Raising a lower bound for paired electrons, a few operators at a time: 8 electrons in 7 orbitals of azete

Azete (C₃H₃N, SMILES C1=CN=C1, with its heavy atoms numbered from the left). Bond lengths in Å: N–C4 1.27; C4–H7 1.08. We keep 8 electrons in 7 localized RHF/6-31G* orbitals, and freeze the other 20. Filled in the mean field: 1 = σ(N–C4), 2 = σ(C4–H7), 3 = sp(N), 4 = π(N–C4). Empty: 5 = π*(N–C4), 6 = σ*(C4–H7), 7 = σ*(N–C4).

We keep only the states in which every orbital is empty or holds a pair (seniority zero), so that each orbital is a pseudospin. Let b_p remove the pair from orbital p, and n_p = b_p†b_p. Operators on different orbitals commute, b_p b_p = 0 and b_p b_p† = 1 − n_p. Then H = Σ ε_p n_p + Σ_(p<q) [V_pq n_p n_q + K_pq (b_p†b_q + b_q†b_p)], where ε is the energy of a pair, V the repulsion of two pairs and K the exchange integral. It is defined by these rounded values, in millihartree, and any others are zero.
ε1 = −8657, ε2 = −6253, ε3 = −6800, ε4 = −6845, ε5 = −6281, ε6 = −4437, ε7 = −5947
V12 = 1612, V13 = 2004, V14 = 2172, V15 = 2171, V16 = 1652, V17 = 2601, V23 = 1019, V24 = 1412, V25 = 1651, V26 = 2312, V27 = 1686, V34 = 1863, V35 = 1765, V36 = 1032, V37 = 1987, V45 = 1716, V46 = 1421, V47 = 2121, V56 = 1651, V57 = 2140, V67 = 1717
K12 = 11, K13 = 25, K14 = 72, K15 = 24, K16 = 15, K17 = 162, K23 = 1, K24 = 15, K25 = 33, K26 = 157, K27 = 24, K34 = 42, K35 = 44, K36 = 4, K37 = 36, K45 = 152, K46 = 9, K47 = 31, K56 = 22, K57 = 41, K67 = 24

E₀ is the lowest energy of this H for 4 pairs. Leaving out states can only raise the energy, so a lower bound for this H is not one for the whole active space. ⟨H⟩ is linear in the moments, the expectation values of normal-ordered products. As H is real, we can take the state to be real, so that a product and its adjoint have the same moment. Minimizing ⟨H⟩ over all values of the moments that meet a chosen set of necessary conditions is a semidefinite program, and gives a lower bound (the moment or sum-of-squares hierarchy, or bootstrap).

The conditions that we impose are:
- Products of occupations have the moments of some probability distribution over determinants with 4 pairs. Any other moment has the box bounds ±0.5.
- The square O†O has ⟨O†O⟩ ≥ 0 for every real combination O of the operators in a chosen basis, so that their moment matrix ⟨A†B⟩ is positive semidefinite. The basis can hold products of b, b† and n on up to two orbitals. The matrix has a block for each change in the number of pairs: b (with nb), b† (with nb†), b†b (with 1, n and nn), bb and b†b†. A moment enters the program when it first appears in H or in a condition, so a larger basis can bring new unknowns. So we test a candidate on the known part of its matrix, leaving out the operators whose products with it are new moments.

This H is small enough to diagonalize, so we do that first. To make a trial state, we take the main kets of the exact lowest state, and optimize and round their amplitudes. This trial state, which we don't normalize, gives an upper bound. Its kets list the orbitals that hold a pair.
ψ = 500|1 2 3 4⟩ − 102|1 2 3 5⟩ − 41|1 3 4 6⟩ − 29|2 3 4 7⟩ − 14|1 2 4 5⟩ − 9|1 3 4 5⟩ + 8|1 3 5 6⟩ − 7|1 2 4 7⟩ + 6|2 3 5 7⟩ − 5|1 2 3 7⟩ − 3|1 3 4 7⟩ − 2|2 3 4 5⟩ − 2|2 3 4 6⟩ + 2|1 2 5 7⟩ + 2|3 4 6 7⟩ + |1 4 5 6⟩
Its energy is U ≈ −18529.349, and its correlation energy, counted from its first ket, is 56. The orbitals hold 1.99, 1.99, 2.00, 1.92, 0.08, 0.01 and 0.01 electrons. By the gap we mean U minus the lower bound, and by a gain or loss a rise or fall of the lower bound. We also use E₀ to judge our progress and decide when to stop.

We start with an empty basis. The bound is then −19417.

At each step we look for single operators or small groups that would rule out the current minimizer, and shortlist them, mainly by cheap estimates that use ψ. We try each candidate by solving again, and keep the one that raises the bound most per operator. Those that we show or work through are picked afterwards: the winner, and a sample that favours large gains and violations. Choices are made before rounding, and ties or very near ties are broken arbitrarily. Gains, losses and computed bounds follow from the rounded gaps, so a very small gain or loss shows as zero. Moments, matrix entries, weights and other diagnostics are each rounded from unrounded values, so they can disagree in the last digits, or show as zero when small. Numbers are computed in floating point unless they are called proved. Proved bounds are rounded outwards, and the windows between them come from the printed numbers, as do percentages. By the minimizer we mean the optimal moments, taken near their analytic centre if they aren't unique.

The dual solution is a certificate: it writes ⟨H⟩ as the bound plus nonnegative terms, such as weighted squares. A term's slack is its value in ψ, so the slacks add up to the gap and show where the bound, or ψ, falls short. In a tight certificate, an operator's square can therefore have a large weight only if the operator nearly annihilates ψ. A certificate's split into squares isn't unique, so squares that we quote in different places can come from different splits. In tables, O combines the new operators, and perhaps some already in the basis, so that its square has a negative average at the minimizer.

Step 1. The gap is 888. We try 13 candidates, and show 6.
Terms with most slack, taking at most one from each block: 324(0.5 + ⟨b1†b7⟩) has 143; 314(0.5 + ⟨b2†b6⟩) has 132.
The off-diagonal moments that lower the minimizer's energy most, relative to ψ, are ⟨b1†b7⟩ = −0.5 (−0.06 in ψ; coefficient 324 in ⟨H⟩, counting every term with this moment), ⟨b2†b6⟩ = −0.5 (−0.08 in ψ; coefficient 314 in ⟨H⟩) and ⟨b4†b5⟩ = −0.5 (−0.20 in ψ; coefficient 304 in ⟨H⟩).
add | O | ⟨O†O⟩ | in ψ | gain
b1, b5, b7 | b5 + b7 + 0.6 b1 | −1.8 | 0.33 | 212
b2, b6, b7 | b6 + b7 + 0.6 b2 | −1.8 | 0.26 | 192
b4, b5, b7 | b5 + b7 + 0.6 b4 | −1.8 | 0.15 | 193
b1†, b2†, b4† | b1† + b2† + b4† | −3.0 | 0.06 | 98
b1†, b4†, b7† | b1† + b4† + 0.6 b7† | −1.8 | 0.32 | 249
b3†, b4†, b5† | b3† + b4† + 0.6 b5† | −1.8 | 0.13 | 206
We keep b1†, b4† and b7†. To see why b1† and b7† go together, note that b1†|2 3 4 7⟩ = b7†|1 2 3 4⟩. These kets have amplitudes −29 and 500 in ψ, so they cancel in b1† + 0.058 b7†. Its square averages to 0.000035 in ψ, against 0.0034 for b1† alone. The new certificate has b7† in the square of b1† + 0.19 b4† + 0.1 b7†, with weight 1631, and its cross terms with b7† supply all of the coefficient 324 of ⟨b1†b7⟩ in ⟨H⟩.

Step 2. The gap is 639. We try 26 candidates, and show 10.
Terms with most slack: 314(0.5 + ⟨b2†b6⟩) has 132; 304(0.5 + ⟨b4†b5⟩) has 93.
Off the diagonal, the energy is lowered most by ⟨b2†b6⟩ = −0.5 (−0.08 in ψ; coefficient 314 in ⟨H⟩), ⟨b4†b5⟩ = −0.5 (−0.20 in ψ; coefficient 304 in ⟨H⟩), ⟨b3†b4⟩ = −0.5 (0.01 in ψ; coefficient 84 in ⟨H⟩) and ⟨b3†b5⟩ = −0.5 (−0.03 in ψ; coefficient 88 in ⟨H⟩).
The minimizer has ⟨b3†b4⟩ = −0.5 (0.01 in ψ; coefficient 84 in ⟨H⟩), ⟨b3†b5⟩ = −0.5 (−0.03 in ψ; coefficient 88 in ⟨H⟩), ⟨b4†b5⟩ = −0.5 (−0.20 in ψ; coefficient 304 in ⟨H⟩), ⟨n3⟩ = 1, ⟨n4⟩ = 1.00 and ⟨n5⟩ = 0.01. For O = b3† + b4† + 0.6 b5†,
⟨O†O⟩ = [1 − ⟨n3⟩] + [1 − ⟨n4⟩] + 0.36[1 − ⟨n5⟩] + 2⟨b3†b4⟩ + 1.2⟨b3†b5⟩ + 1.2⟨b4†b5⟩ = 0.00 + 0.00 + 0.36 − 1.00 − 0.60 − 0.60 = −1.84, against 0.13 in ψ.
Adding b3† and b5† would constrain ⟨b4†b5⟩, ⟨b3†b4⟩, ⟨b3†b5⟩, ⟨b5†b7⟩ and 3 more, whose box-bound terms have slack 93 + 42 + 42 + 41 + 84 = 302. They gain 298, and separately they gain 102 and 152.
Other candidates:
add | O | ⟨O†O⟩ | in ψ | gain
n2, b2†b6 | b2†b6 + 0.4 n2 | −0.24 | 0.10 | 144
b2† | b2† + b4† | −1.0 | 0.05 | 50
b3† | b3† + b4† | −1.0 | 0.05 | 102
b5† | b1† + b4† + 0.7 b5† | −0.90 | 0.24 | 152
n1b2† | b1† + n1b2† | −1.0 | 0.01 | 11
n1b5† | b1† + 0.4 n1b5† | −0.23 | 0.15 | 22
n1b6† | b1† + 0.4 n1b6† | −0.23 | 0.16 | 14
n4b6† | b4† + 0.4 n4b6† | −0.24 | 0.19 | 9
n7b6† | n7b6† + 0.4 b7† | −0.24 | 0.16 | 24
We keep b5†. Note that b4†|1 2 3 5⟩ = b5†|1 2 3 4⟩. These kets have amplitudes −102 and 500 in ψ, so they cancel in b4† + 0.2 b5†. Its square averages to 0.00012 in ψ, against 0.040 for b4† alone. The new certificate has b5† in the square of b4† + 0.21 b5† + 0.16 b1† + 0.05 b7†, with weight 734, and its cross terms with b5† supply all of the coefficient 304 of ⟨b4†b5⟩ in ⟨H⟩.

Step 3. The gap is 487. We try 27 candidates, and show 6.
The minimizer has ⟨b1†b3⟩ = −0.5 (0.00 in ψ; coefficient 50 in ⟨H⟩), ⟨n1⟩ = 0.99 and ⟨n3⟩ = 1. For O = b1† + b3†,
⟨O†O⟩ = [1 − ⟨n1⟩] + [1 − ⟨n3⟩] + 2⟨b1†b3⟩ = 0.01 + 0.00 − 1.00 = −0.99, against 0.01 in ψ.
Adding b3† would constrain ⟨b3†b4⟩, ⟨b3†b5⟩, ⟨b3†b7⟩ and ⟨b1†b3⟩, whose box-bound terms have slack 42 + 42 + 35 + 25 = 144. It gains 146.
Other candidates:
add | O | ⟨O†O⟩ | in ψ | gain
n2, b2†b6 | b2†b6 + 0.4 n2 | −0.24 | 0.10 | 144
b2, b5, b6 | b5 + b6 + 0.6 b2 | −1.8 | 0.29 | 180
b2† | b1† + b2† | −1.0 | 0.01 | 83
b2†, b3†, b6† | b1† + b2† + b3† + 0.6 b6† | −4.4 | 0.27 | 409
b6† | b1† + 0.9 b4† + 0.7 b6† | −0.81 | 0.52 | 28
We keep b3†. Note that b3†|1 2 4 5⟩ = b5†|1 2 3 4⟩. These kets have amplitudes −14 and 500 in ψ, so they cancel in b3† + 0.028 b5†. Its square averages to 0.00020 in ψ, against 0.00095 for b3† alone. The new certificate has b3† in the square of b3† + 0.04 b5† + 0.03 b4† + 0.03 b7† + …, with weight 1203, and its cross terms with b3† supply all of the coefficient 88 of ⟨b3†b5⟩ in ⟨H⟩.

Step 4. The gap is 341. We try 24 candidates, and show 9.
Terms with most slack: 314(0.5 + ⟨b2†b6⟩) has 132; 66(0.5 + ⟨b5†b7⟩) has 33.
Off the diagonal, the energy is lowered most by ⟨b2†b6⟩ = −0.5 (−0.08 in ψ; coefficient 314 in ⟨H⟩), ⟨b5†b7⟩ = −0.5 (0.00 in ψ; coefficient 82 in ⟨H⟩) and ⟨b2†b5⟩ = −0.5 (−0.02 in ψ; coefficient 66 in ⟨H⟩).
The minimizer has ⟨b5†b6⟩ = −0.5 (0.00 in ψ; coefficient 44 in ⟨H⟩), ⟨b2†b5⟩ = −0.5 (−0.02 in ψ; coefficient 66 in ⟨H⟩), ⟨b2†b6⟩ = −0.5 (−0.08 in ψ; coefficient 314 in ⟨H⟩), ⟨n2⟩ = 1, ⟨n5⟩ = 0.04 and ⟨n6⟩ = 0. For O = b5 + b6 + 0.6 b2,
⟨O†O⟩ = ⟨n5⟩ + ⟨n6⟩ + 0.36⟨n2⟩ + 2⟨b5†b6⟩ + 1.2⟨b2†b5⟩ + 1.2⟨b2†b6⟩ = 0.04 + 0.00 + 0.36 − 1.00 − 0.60 − 0.60 = −1.80, against 0.29 in ψ.
Adding b2, b5 and b6 would constrain ⟨b2†b6⟩, ⟨b2†b5⟩ and ⟨b5†b6⟩, whose box-bound terms have slack 132 + 32 + 22 = 186. They gain 180.
Other candidates:
add | O | ⟨O†O⟩ | in ψ | gain
n2, b2†b6 | b2†b6 + 0.4 n2 | −0.24 | 0.10 | 144
b2, b6 | b6 + 0.4 b2 | −0.24 | 0.10 | 137
b2† | b2† + b3† | −1.0 | 0.01 | 84
b6† | b1† + b3† + 0.7 b6† | −0.90 | 0.49 | 33
n1b2† | b1† + n1b2† | −1.0 | 0.01 | 11
n2b6†, n6b2† | n6b2† + 0.4 n2b6† | −0.24 | 0.10 | 144
n7b2† | n7b2† + 0.4 b7† | −0.24 | 0.15 | 24
n7b5† | n7b5† + 0.4 b7† | −0.24 | 0.17 | 32
We keep b2†. The new certificate has b2† in the square of b2† + 0.02 b5† + …, with weight 1614, and its cross terms with b2† supply all of the coefficient 66 of ⟨b2†b5⟩ in ⟨H⟩.

Step 5. The gap is 257.0. We try 20 candidates.
As a check, we then solve for each operator not yet in block b†, with these gains: b6† → 179.2; n1b2† → 0.0; n2b1† → 0.0; n1b3† → 0.0; n3b1† → 0.0; n1b4† → 0.0; n4b1† → 0.0; n1b5† → 0.0; n5b1† → 0.0; n1b6† → 13.4; n6b1† → 0.0; n1b7† → 0.0; n7b1† → 4.8; n2b3† → 0.0; n3b2† → 0.0; n2b4† → 0.0; n4b2† → 0.0; n2b5† → 0.0; n5b2† → 0.0; n2b6† → 137.0; n6b2† → 0.0; n2b7† → 0.0; n7b2† → 0.0; n3b4† → 0.0; n4b3† → 0.0; n3b5† → 0.0; n5b3† → 0.0; n3b6† → 3.8; n6b3† → 0.0; n3b7† → 0.0; n7b3† → 0.1; n4b5† → 0.0; n5b4† → 0.0; n4b6† → 6.8; n6b4† → 0.0; n4b7† → 0.0; n7b4† → 2.1; n5b6† → 12.6; n6b5† → 0.0; n5b7† → 17.7; n7b5† → 31.3; n6b7† → 0.0; n7b6† → 23.4.
The best of these is also the best of our candidates. We keep b6†. Note that b2†|1 3 4 6⟩ = b6†|1 2 3 4⟩. These kets have amplitudes −41 and 500 in ψ, so they cancel in b2† + 0.082 b6†. Its square averages to 0.00035 in ψ, against 0.0070 for b2† alone. The new certificate has b6† in the square of b2† + 0.2 b6† + 0.14 b5† + 0.13 b7† + …, with weight 772, and its cross terms with b6† supply all of the coefficient 314 of ⟨b2†b6⟩ in ⟨H⟩.

Step 6. The gap is 77.8. We try 22 candidates, and show 9.
Terms with most slack: the square of b1† + 0.85 b7† + 0.84 b5† + 0.79 b6† + … with weight 31 has 52; 30(0.5 + ⟨b5†b7⟩) has 15.
Off the diagonal, the energy is lowered most by ⟨b5†b7⟩ = −0.5 (0.00 in ψ; coefficient 82 in ⟨H⟩), ⟨b6†b7⟩ = −0.5 (0.00 in ψ; coefficient 48 in ⟨H⟩) and ⟨b5†b6⟩ = −0.48 (0.00 in ψ; coefficient 44 in ⟨H⟩).
The minimizer has ⟨b5†b7⟩ = −0.5 (0.00 in ψ; coefficient 82 in ⟨H⟩), ⟨b6†b7⟩ = −0.5 (0.00 in ψ; coefficient 48 in ⟨H⟩), ⟨b5†b6⟩ = −0.48 (0.00 in ψ; coefficient 44 in ⟨H⟩), ⟨n5⟩ = 0.04, ⟨n6⟩ = 0 and ⟨n7⟩ = 0. For O = b5 + b6 + b7,
⟨O†O⟩ = ⟨n5⟩ + ⟨n6⟩ + ⟨n7⟩ + 2⟨b5†b6⟩ + 2⟨b5†b7⟩ + 2⟨b6†b7⟩ = 0.04 + 0.00 + 0.00 − 0.96 − 1.00 − 1.00 = −2.92, against 0.06 in ψ.
Adding b5, b6 and b7 gains 68.6.
Other candidates:
add | O | ⟨O†O⟩ | in ψ | gain
n5, b5†b7 | n5 + b5†b7 | −1.0 | 0.05 | 31.6
n6, b6†b7 | n6 + b6†b7 | −1.0 | 0.01 | 19.3
n5b6† | n5b6† + 0.4 b5† | −0.18 | 0.20 | 8.7
n5b7† | n5b7† + 0.4 b5† | −0.20 | 0.20 | 16.5
n7b5† | n7b5† + 0.4 b7† | −0.24 | 0.17 | 30.5
n6b7† | n6b7† + 0.4 b6† | −0.24 | 0.17 | 17.6
n6b7†, n7b6† | n6b7† + n7b6† | −1.0 | 0.01 | 19.3
n7b6† | n7b6† + 0.4 b7† | −0.24 | 0.16 | 18.8
We keep n7b5†. The new certificate has n7b5† in the square of n7b5† + 0.03 b7†, with weight 981, and its cross terms with n7b5† supply 65 of the coefficient 82 of ⟨b5†b7⟩ in ⟨H⟩.

Step 7. The gap is 47.3. We try 22 candidates, and show 8.
Off the diagonal, the energy is lowered most by ⟨b6†b7⟩ = −0.5 (0.00 in ψ; coefficient 48 in ⟨H⟩), ⟨b5†b6⟩ = −0.5 (0.00 in ψ; coefficient 44 in ⟨H⟩) and ⟨b1†b7⟩ = −0.087 (−0.058 in ψ; coefficient 324 in ⟨H⟩).
The minimizer has ⟨b6†b7⟩ = −0.5 (0.00 in ψ; coefficient 48 in ⟨H⟩), ⟨n6⟩ = 0 and ⟨n7⟩ = 0.00. For O = b6 + b7,
⟨O†O⟩ = ⟨n6⟩ + ⟨n7⟩ + 2⟨b6†b7⟩ = 0.00 + 0.00 − 1.00 = −1.00, against 0.01 in ψ.
Adding b6 and b7 would constrain ⟨b6†b7⟩, whose box-bound term has slack 20.1. They gain 20.1.
Other candidates:
add | O | ⟨O†O⟩ | in ψ | gain
b7†b5, b7†b6, n7 | b7†b6 + 0.7 b7†b5 + 0.7 n7 | −1.4 | 0.03 | 37.6
b7†b6, n7 | b7†b6 + n7 | −1.0 | 0.01 | 20.1
b5, b6, b7 | b6 + 0.7 b5 + 0.7 b7 | −1.4 | 0.03 | 38.1
n5b6† | n5b6† + 0.4 b5† | −0.20 | 0.20 | 9.4
n6b5† | n6b5† + 0.4 b6† | −0.24 | 0.17 | 16.2
n6b7† | n6b7† + 0.4 b6† | −0.24 | 0.17 | 18.9
n6b7†, n7b6† | n6b7† + n7b6† | −1.0 | 0.01 | 20.1
We keep n6b7†. The new certificate has n6b7† in the square of n6b7† + 0.08 b6† + 0.04 b5† − 0.04 n7b5†, with weight 241, and its cross terms with n6b7† supply 40 of the coefficient 48 of ⟨b6†b7⟩ in ⟨H⟩.

Step 8. The gap is 28.42. We try 22 candidates, and show 9.
Terms with most slack: 32(0.5 + ⟨b5†b6⟩) has 16; the square of n7b5† + 0.77 b1† + 0.3 b2† + 0.27 b4† + … with weight 603 has 6.
(a) The minimizer has ⟨b5†b6⟩ = −0.5 (0.00 in ψ; coefficient 44 in ⟨H⟩), ⟨n6⟩ = 0.01 and ⟨n5n6⟩ = 0.01. For O = n6b5† + 0.4 b6†,
⟨O†O⟩ = [⟨n6⟩ − ⟨n5n6⟩] + 0.16[1 − ⟨n6⟩] + 0.8⟨b5†b6⟩ = 0.00 + 0.16 − 0.40 = −0.24, against 0.17 in ψ.
Adding n6b5† would bring in 4 new moments, and constrain ⟨b5†b6⟩, whose box-bound term has slack 16.2. It gains 15.75.
(b) The minimizer has ⟨n5⟩ = 0.05. For O = n5 + b5†b6,
⟨O†O⟩ = ⟨n5⟩ + [⟨n6⟩ − ⟨n5n6⟩] + 2⟨b5†b6⟩ = 0.05 + 0.00 − 1.00 = −0.95, against 0.05 in ψ.
Adding n5 and b5†b6 would constrain ⟨b5†b6⟩, whose box-bound term has slack 16.2. They gain 16.26.
(c) The minimizer has ⟨b4†b6⟩ = 0.094 (0.00 in ψ; coefficient 18 in ⟨H⟩), ⟨n6⟩ = 0.005 and ⟨n4n6⟩ = 0.005. For O = n6b4† − 0.1 b6†,
⟨O†O⟩ = [⟨n6⟩ − ⟨n4n6⟩] + 0.01[1 − ⟨n6⟩] − 0.2⟨b4†b6⟩ = 0.0000 + 0.0100 − 0.0188 = −0.0088, against 0.010 in ψ.
Adding n6b4† would bring in 5 new moments. It gains 1.89.
Gains from other candidates: the constant, b6†b5 and n6 → 16.02; b6†b5 and n6 → 16.02; b5 and b6 → 15.97; n5b6† → 9.06; n5b6† and n6b5† → 16.35; n7b6† → 1.22.
We keep n6b5†. The new certificate has n6b5† in the square of n6b7† + 0.86 n6b5† + 0.13 b6† + 0.08 n7b5† + …, with weight 155, and its cross terms with n6b5† supply 34 of the coefficient 44 of ⟨b5†b6⟩ in ⟨H⟩.

Step 9. The gap is 12.67. We try 23 candidates.
Terms with most slack: the square of n7b5† + 0.77 b1† + 0.31 b2† + 0.27 b4† + … with weight 616 has 6.0.
Off the diagonal, the energy is lowered most by ⟨b1†b7⟩ = −0.090 (−0.058 in ψ; coefficient 324 in ⟨H⟩), ⟨b2†b6⟩ = −0.094 (−0.081 in ψ; coefficient 314 in ⟨H⟩), ⟨b6†b7⟩ = −0.07 (0.00 in ψ; coefficient 48 in ⟨H⟩) and ⟨b5†b6⟩ = −0.06 (0.00 in ψ; coefficient 44 in ⟨H⟩).
As a check, we then solve for each operator not yet in block b†, with these gains: n1b2† → 0.00; n2b1† → 0.00; n1b3† → 0.00; n3b1† → 0.00; n1b4† → 0.00; n4b1† → 0.00; n1b5† → 0.02; n5b1† → 0.00; n1b6† → 0.00; n6b1† → 0.00; n1b7† → 0.01; n7b1† → 1.96; n2b3† → 0.00; n3b2† → 0.00; n2b4† → 0.00; n4b2† → 0.00; n2b5† → 0.73; n5b2† → 0.12; n2b6† → 0.00; n6b2† → 0.00; n2b7† → 0.15; n7b2† → 1.04; n3b4† → 0.00; n4b3† → 0.00; n3b5† → 0.00; n5b3† → 0.00; n3b6† → 0.00; n6b3† → 0.00; n3b7† → 0.00; n7b3† → 0.12; n4b5† → 0.00; n5b4† → 0.00; n4b6† → 0.00; n6b4† → 0.01; n4b7† → 0.00; n7b4† → 0.01; n5b6† → 0.60; n5b7† → 0.94; n7b6† → 1.43.
The best of these is also the best of our candidates. We keep n7b1†. Note that n7b1†|2 3 4 7⟩ = b7†|1 2 3 4⟩. These kets have amplitudes −29 and 500 in ψ, so they cancel in n7b1† + 0.058 b7†. Its square averages to 0.000005 in ψ, against 0.0033 for n7b1† alone. The new certificate has n7b1† in the square of n7b1† + 0.86 n7b5† − 0.27 n6b7† + 0.13 b7†, with weight 500, and its cross terms with n7b1† supply 129 of the coefficient 324 of ⟨b1†b7⟩ in ⟨H⟩.

If a square averages to −v at the minimizer, forcing it up to zero should raise the bound by about kv²/2, where k is its stiffness. A new operator often gains more than that, since it allows other squares too. One extra solve gives the stiffness of every square: 1/k = gᵀ(∇²Φ)⁻¹g, where g is the gradient of that average with respect to the independent moments, and Φ = −μ Σ log det is the interior-point solver's barrier, summed over the blocks and scalar inequalities, at the central path's point with μ = gap/200. These estimates can be a poor guide, so we leave them out at steps where box bounds account for much of the gap, and out of a step's table, or its set of worked examples, if that has an estimate far above the gap.

Step 10. The gap is 10.71. We try 22 candidates, and show 8.
(a) The minimizer has ⟨b5†b7⟩ = −0.066 (0.00 in ψ; coefficient 82 in ⟨H⟩), ⟨n5⟩ = 0.04, ⟨n7⟩ = 0.00 and ⟨n5n7⟩ = 0. For O = n7b5† + 0.8 n5b7†,
⟨O†O⟩ = [⟨n7⟩ − ⟨n5n7⟩] + 0.64[⟨n5⟩ − ⟨n5n7⟩] + 1.6⟨b5†b7⟩ = 0.000 + 0.026 − 0.106 = −0.080, against 0.034 in ψ.
Adding n5b7† would bring in 5 new moments, and give the enlarged matrix the lowest eigenvalue −0.047, whose eigenvector's square has stiffness 3200, which suggests a gain of 3.5. It gains 2.76.
(b) The minimizer has ⟨b6†b7⟩ = −0.07 (0.00 in ψ; coefficient 48 in ⟨H⟩), ⟨b5†b6⟩ = −0.07 (0.00 in ψ; coefficient 44 in ⟨H⟩) and ⟨n6⟩ = 0.01. For O = b6 + b7 + 0.8 b5,
⟨O†O⟩ = ⟨n6⟩ + ⟨n7⟩ + 0.64⟨n5⟩ + 2⟨b6†b7⟩ + 1.6⟨b5†b6⟩ + 1.6⟨b5†b7⟩ = 0.01 + 0.00 + 0.03 − 0.14 − 0.11 − 0.11 = −0.32, against 0.044 in ψ.
Adding b5, b6 and b7 would give eigenvalue −0.12 and stiffness 1200, so we expect 8.6. They gain 5.50.
(c) The minimizer has ⟨b5†b6⟩ = −0.066 (0.00 in ψ; coefficient 44 in ⟨H⟩) and ⟨n5n6⟩ = 0. For O = n6b5† + 0.8 n5b6†,
⟨O†O⟩ = [⟨n6⟩ − ⟨n5n6⟩] + 0.64[⟨n5⟩ − ⟨n5n6⟩] + 1.6⟨b5†b6⟩ = 0.010 + 0.026 − 0.106 = −0.070, against 0.035 in ψ.
Adding n5b6† would bring in 6 new moments, and give eigenvalue −0.046 and stiffness 790, so we expect 0.84. It gains 0.71.
Gains from other candidates: b6†b4, b6†b5 and b6†b7 → 3.59; b6†b5, n6 and b6†b7 → 5.50; b6†b5 and b6†b7 → 2.61; b7†b5, b7†b6 and n7 → 4.81; n7b6† → 1.43.
We keep n5b7†. The new certificate has n5b7† in the square of b1† − n7b1† − 0.62 n7b5† − 0.11 n5b7† + …, with weight 485, and its cross terms with n5b7† supply 63 of the coefficient 82 of ⟨b5†b7⟩ in ⟨H⟩.

Step 11. The gap is 7.95. We try 22 candidates, and show 9.
Terms with most slack: the square of b2† + 0.99 n6b7† + 0.79 n6b5† + 0.59 b1† + … with weight 127 has 5.1.
(a) The minimizer has ⟨b6†b7⟩ = −0.08 (0.00 in ψ; coefficient 48 in ⟨H⟩), ⟨b5†b6⟩ = −0.08 (0.00 in ψ; coefficient 44 in ⟨H⟩), ⟨n5⟩ = 0.04, ⟨n6⟩ = 0.01, ⟨n7⟩ = 0.00, ⟨n5n6⟩ = 0, ⟨n6n7⟩ = 0, ⟨b5†b7⟩ = −0.01 and ⟨n6b5†b7⟩ = 0.00. For O = n6 + 0.8 b6†b7 + 0.6 b6†b5,
⟨O†O⟩ = ⟨n6⟩ + 0.64[⟨n7⟩ − ⟨n6n7⟩] + 0.36[⟨n5⟩ − ⟨n5n6⟩] + 1.6⟨b6†b7⟩ + 1.2⟨b5†b6⟩ + 0.96[⟨b5†b7⟩ − ⟨n6b5†b7⟩] = 0.01 + 0.00 + 0.01 − 0.13 − 0.10 − 0.01 = −0.22, against 0.029 in ψ.
Adding b6†b5, n6 and b6†b7 would give eigenvalue −0.11 and stiffness 1200, so we expect 7.3. They gain 3.12.
(b) For O = b7†b6 + n7,
⟨O†O⟩ = [⟨n6⟩ − ⟨n6n7⟩] + ⟨n7⟩ + 2⟨b6†b7⟩ = 0.010 + 0.000 − 0.160 = −0.150, against 0.012 in ψ.
Adding b7†b6 and n7 would give eigenvalue −0.078 and stiffness 1300, so we expect 4.0. They gain 1.99.
(c) For O = n6b7† + n7b6†,
⟨O†O⟩ = [⟨n6⟩ − ⟨n6n7⟩] + [⟨n7⟩ − ⟨n6n7⟩] + 2⟨b6†b7⟩ = 0.010 + 0.000 − 0.160 = −0.150, against 0.012 in ψ.
Adding n7b6† would bring in the new moments ⟨n7b2†b6⟩, ⟨n7b3†b6⟩ and ⟨n7b4†b6⟩, and give eigenvalue −0.10 and stiffness 670, so we expect 3.4. It gains 1.99.
Gains from other candidates: n6 and b6†b7 → 1.99; b5, b6 and b7 → 3.12; b6 and b7 → 1.99; n2b5† → 1.36; n7b2† → 0.80; n5b6† → 1.25.
We keep n7b6†.

Step 12. The gap is 5.96. We try 20 candidates, and show 7.
Terms with most slack: the square of n6b5† + 0.79 b2† − 0.28 n7b5† + 0.27 b4† + … with weight 235 has 3.3.
(a) The minimizer has ⟨n6b2†b5⟩ = 0.0061 (0.000 in ψ; coefficient 0 in ⟨H⟩), ⟨n2n6⟩ = 0 and ⟨n5n6⟩ = 0. For O = b2b6 − b5b6,
⟨O†O⟩ = ⟨n2n6⟩ + ⟨n5n6⟩ − 2⟨n6b2†b5⟩ = 0.0000 + 0.0000 − 0.0122 = −0.0122, against 0.0003 in ψ.
Adding b2b6 and b5b6 would give eigenvalue −0.0061 and stiffness 62000, so we expect 1.2. They gain 1.15.
(b) The minimizer has ⟨b2†b6⟩ = −0.096 (−0.081 in ψ; coefficient 314 in ⟨H⟩), ⟨n6⟩ = 0.0040 (0.0067 in ψ), ⟨n2⟩ = 0.99, ⟨n5⟩ = 0.049 and ⟨n2n5⟩ = 0.043. For O = n6 − 0.4 b2†b5 + 0.1 b6†b2,
⟨O†O⟩ = ⟨n6⟩ + 0.16[⟨n5⟩ − ⟨n2n5⟩] + 0.01[⟨n2⟩ − ⟨n2n6⟩] − 0.8⟨n6b2†b5⟩ + 0.2⟨b2†b6⟩ = 0.0040 + 0.0010 + 0.0099 − 0.0049 − 0.0192 = −0.0092, against 0.00044 in ψ.
Adding b2†b5, b6†b2 and n6 would give eigenvalue −0.0079 and stiffness 89000, so we expect 2.8. They gain 2.51.
Gains from other candidates: b7†b4, b7†b5 and b7†b6 → 1.16; b7†b4, b7†b5 and n7 → 0.62; n2b5† → 0.89; n6b2† → 0.27; n5b6† → 1.06.
We keep n5b6†. The new certificate has n5b6† in the square of n6b5† − 0.36 n7b5† + 0.17 n6b7† + 0.08 n5b6† + …, with weight 219, and its cross terms with n5b6† supply 34 of the coefficient 44 of ⟨b5†b6⟩ in ⟨H⟩.

Step 13. The gap is 4.90. We try 20 candidates, and show 10.
(a) The minimizer has ⟨n5⟩ = 0.053 (0.041 in ψ). For A = b2†b5† and B = b5†b6†,
⟨A†A⟩ = 1 − ⟨n2⟩ − ⟨n5⟩ + ⟨n2n5⟩ = 0.000
⟨A†B⟩ = ⟨b2†b6⟩ − ⟨n5b2†b6⟩ = −0.093, ⟨B†B⟩ = 1 − ⟨n5⟩ − ⟨n6⟩ + ⟨n5n6⟩ = 0.95
So O = A + 0.1B has ⟨O†O⟩ = −0.0091, against 0.00035 in ψ.
Adding b2†b5† and b5†b6† would give eigenvalue −0.0086 and stiffness 73000, so we expect 2.7. They gain 1.51.
(b) The minimizer has ⟨n5⟩ = 0.0528 (0.041 in ψ), ⟨b2†b6⟩ = −0.098 (−0.081 in ψ; coefficient 314 in ⟨H⟩), ⟨n2⟩ = 0.9900, ⟨n6⟩ = 0.00, ⟨n2n5⟩ = 0.0431 and ⟨n5b2†b6⟩ = −0.005. For O = b2† − 0.6 n5b2† + 0.1 b6†,
⟨O†O⟩ = [1 − ⟨n2⟩] + 0.36[⟨n5⟩ − ⟨n2n5⟩] + 0.01[1 − ⟨n6⟩] − 1.2[⟨n5⟩ − ⟨n2n5⟩] + 0.2⟨b2†b6⟩ − 0.12⟨n5b2†b6⟩ = 0.0100 + 0.0035 + 0.0100 − 0.0116 − 0.0196 + 0.0006 = −0.0071, against 0.00059 in ψ.
Adding n5b2† would bring in 6 new moments, and give eigenvalue −0.0055 and stiffness 190000, so we expect 2.9. It gains 1.55.
(c) The minimizer has ⟨n6⟩ = 0.000 (0.007 in ψ) and ⟨n2n6⟩ = 0. For O = n6b2† + 0.1 b6†,
⟨O†O⟩ = [⟨n6⟩ − ⟨n2n6⟩] + 0.01[1 − ⟨n6⟩] + 0.2⟨b2†b6⟩ = 0.0000 + 0.0100 − 0.0196 = −0.0096, against 0.00034 in ψ.
Adding n6b2† would bring in 6 new moments, and give eigenvalue −0.015 and stiffness 25000, so we expect 2.8. It gains 1.59.
Gains from other candidates: the constant and b2†b6 → 1.57; n2 and b2†b6 → 1.59; b5†b2 and b5†b6 → 1.51; b7†b2 and b7†b6 → 1.58; b2 and b6 → 1.59; n5b4† → 0.49; n7b4† → 0.15.
We keep n6b2†. The new certificate has n6b2† in the square of n6b2† − 0.47 b2† + 0.05 b6† + …, with weight 3382, and its cross terms with n6b2† supply all of the coefficient 314 of ⟨b2†b6⟩ in ⟨H⟩.

Step 14. The gap is 3.31. We try 20 candidates, and show 7.
Off the diagonal, the energy is lowered most by ⟨b4†b7⟩ = −0.032 (−0.010 in ψ; coefficient 62 in ⟨H⟩), ⟨b5†b7⟩ = −0.013 (0.003 in ψ; coefficient 82 in ⟨H⟩) and ⟨b1†b7⟩ = −0.0610 (−0.0577 in ψ; coefficient 324 in ⟨H⟩).
add | lowest eigenvector of the enlarged matrix | eigenvalue −v | eigenvector's square in ψ | k | kv²/2 | gain
b5†b4, n5, b5†b7 | 0.7 b5†b7 + 0.7 n5 + 0.2 b5†b4 | −0.016 | 0.0032 | 21000 | 2.7 | 0.97
b7†b4, b7†b5, n7 | 0.7 n7 + 0.7 b7†b5 + 0.2 b7†b4 | −0.016 | 0.0032 | 21000 | 2.7 | 0.98
b4, b5, b7 | 0.7 b7 + 0.7 b5 + 0.2 b4 | −0.016 | 0.0032 | 19000 | 2.4 | 0.95
n5b3† | 0.9 b3† − 0.5 n5b3† + … | −0.00046 | 0.00014 | 2100000 | 0.22 | 0.41
n5b4† | 0.8 b4† − 0.5 n5b4† + 0.07 b5† + 0.03 b7† + … | −0.00077 | 0.00051 | 750000 | 0.22 | 0.49
n7b4† | 0.9 n7b4† + 0.5 b4† + 0.1 b5† + 0.05 b7† + … | −0.0019 | 0.0012 | 92000 | 0.17 | 0.16
b1b7, b3b7 | 0.9 b1b7 − 0.4 b3b7 | −0.00064 | 0.00019 | 1200000 | 0.25 | 0.36
We keep n5b4†.

With 16 operators added, the bound is −18532.169 and the gap is 2.820. We stop here to keep the program small.

Gains from completing one block: b†b → 2.752; b → 2.751; b† → 1.928; bb → 0.810; b†b† → 0.438.
Putting every allowed operator into the basis would leave a gap of 0.068.

The sum-of-squares certificate for the conditions that we chose, rounded to rational numbers and verified in exact arithmetic, proves E₀ ≥ −18532.169. These are some of its main squares:
weight | operator | slack
1936 | n5b4† − 0.73 b4† + 0.06 b5† + 0.03 n5b7† + … | 0.09
1736 | b1† + 0.08 n7b5† + 0.06 b7† + 0.06 n7b6† + … | 0.29
1597 | b2† + 0.08 b6† − 0.06 n6b2† + … | 0.20
1187 | b3† + 0.04 b5† + 0.03 b4† + 0.03 b7† + … | 0.27
873 | n7b1† − 0.15 n7b5† − 0.12 n7b6† − 0.09 n6b7† + … | 0.26
572 | b4† + 0.21 b5† − 0.03 n7b5† + … | 0.08

With the trial state, we have proved −18532.169 ≤ E₀ ≤ −18529.348, a window of 2.821, or 5.0% of ψ's correlation energy. Our earlier diagonalization gave E₀ ≈ −18529.417, so the lower bound is off by 2.752 and the upper by 0.069.